Barta's bound for the XXZ model on a 9-site fragment of the body-centred cubic lattice

For 9 spins 1/2, H = Σ (SᵢˣSⱼˣ + SᵢʸSⱼʸ + 2 SᵢᶻSⱼᶻ) over 12 bonds: 1–4, 1–5, 2–5, 3–5, 4–6, 4–7, 4–8, 5–7, 5–8, 6–9, 7–9, 8–9. Bound the lowest energy E with total Sᶻ = 3/2, and the step from E to the lowest energy with Sᶻ = 5/2.

Bounds are rounded outwards (lower ones down, upper ones up) unless marked “about”, and the stars' minima are rounded down. Errors and the step's range come from the printed bounds.

Rotating the sublattice {4,5,9} by π about z (Marshall) makes every exchange element −1/2, so E ≥ min Hψ/ψ for any ψ > 0 on the 84 configurations with 3 spins down. If a counts antiparallel bonds, ψ = 1 has Hψ/ψ = 6 − 1.5a. As a is at most 12 and averages 12×2×3×6/(9×8) = 6, −12 ≤ E ≤ −3.000.

Take ψ = tᵃ with t = 1.48. Exchanging an antiparallel bond's spins adds −½t^(the change in a) to the diagonal energy. The worst configuration at each a:
a | configurations | down spins of the worst | Hψ/ψ
12 | 1 | {4,5,9} | −6 − ½(t⁻³ + 6t⁻⁴ + 3t⁻⁵ + 2t⁻⁶) ≥ −7.086
9 | 1 | {4,5,6} | −3 − ½(t³ + 2t⁻¹ + t⁻² + 4t⁻⁴ + t⁻⁵) ≥ −6.013
8 | 12 | {4,5,7} | −2 − ½(t⁴ + 1 + t⁻¹ + 4t⁻² + t⁻³) ≥ −6.305
7 | 12 | {5,7,9} | −1 − ½(t⁵ + t + 1 + t⁻¹ + 3t⁻²) ≥ −6.814
6 | 24 | {4,7,9} | −½(t⁶ + 2 + 2t⁻¹ + t⁻²) ≥ −7.159
5 | 24 | {1,4,7} | 1 − ½(2t³ + 3t²) ≥ −5.528
4 | 9 | {1,4,6} | 2 − ½(t⁵ + 3t³) ≥ −6.414
3 | 1 | {2,3,5} | 3 − ½(2t² + t) ≥ 0.069
So E ≥ −7.159. Raising t worsens the row a = 6, and lowering it a = 12. Numerically, those values of a hold 1.8% and 84% of the true state's weight.

For comparison, a star of d bonds with Sᶻ = m has its lowest level at −Δ/4 − ½√((d+1)²/4 + (Δ² − 1)m²) if |m| ≤ (d − 1)/2, where Δ = 2 is the zz coupling. Its polarized states, at Δd/4, lie higher. H is the sum of the stars of 3, 4 and 5 bonds around {4,5,9}, with the minima −0.5 − ½√(2² + 3×1²), −0.5 − ½√(2.5² + 3×1.5²) and −0.5 − ½√(3² + 3×2²), so E ≥ −1.823 − 2.303 − 2.792 = −6.918.

The eigenvector certifies −6.70238 ≤ E ≤ −6.70237. Barta's and Rayleigh's bounds, each optimized, with parameters counted after symmetry and errors relative to that upper end:
  tᵃ (1 parameter): −7.096 (5.9%) and −6.431 (4.0%)
  a factor per bond and site (14 parameters): −6.723 (0.31%) and −6.679 (0.35%)
  + pairs at distance 2 (22 parameters): −6.714 (0.17%) and −6.6942 (0.12%)
  + all pairs (22 parameters): −6.714 (0.17%) and −6.6942 (0.12%)
Rayleigh's best t is about 1.852, and at its unrounded value Barta's bound is about −21.9.

With 2 spins down, such functions give [−3.70587, −3.70586]. So by them alone the step lies between −3.70587 + 6.6942 = 2.98833 and −3.70586 + 6.714 = 3.00814. That sector's eigenvector certifies [−3.70587, −3.70586], and the two eigenvectors narrow the difference to [2.9965, 2.99652].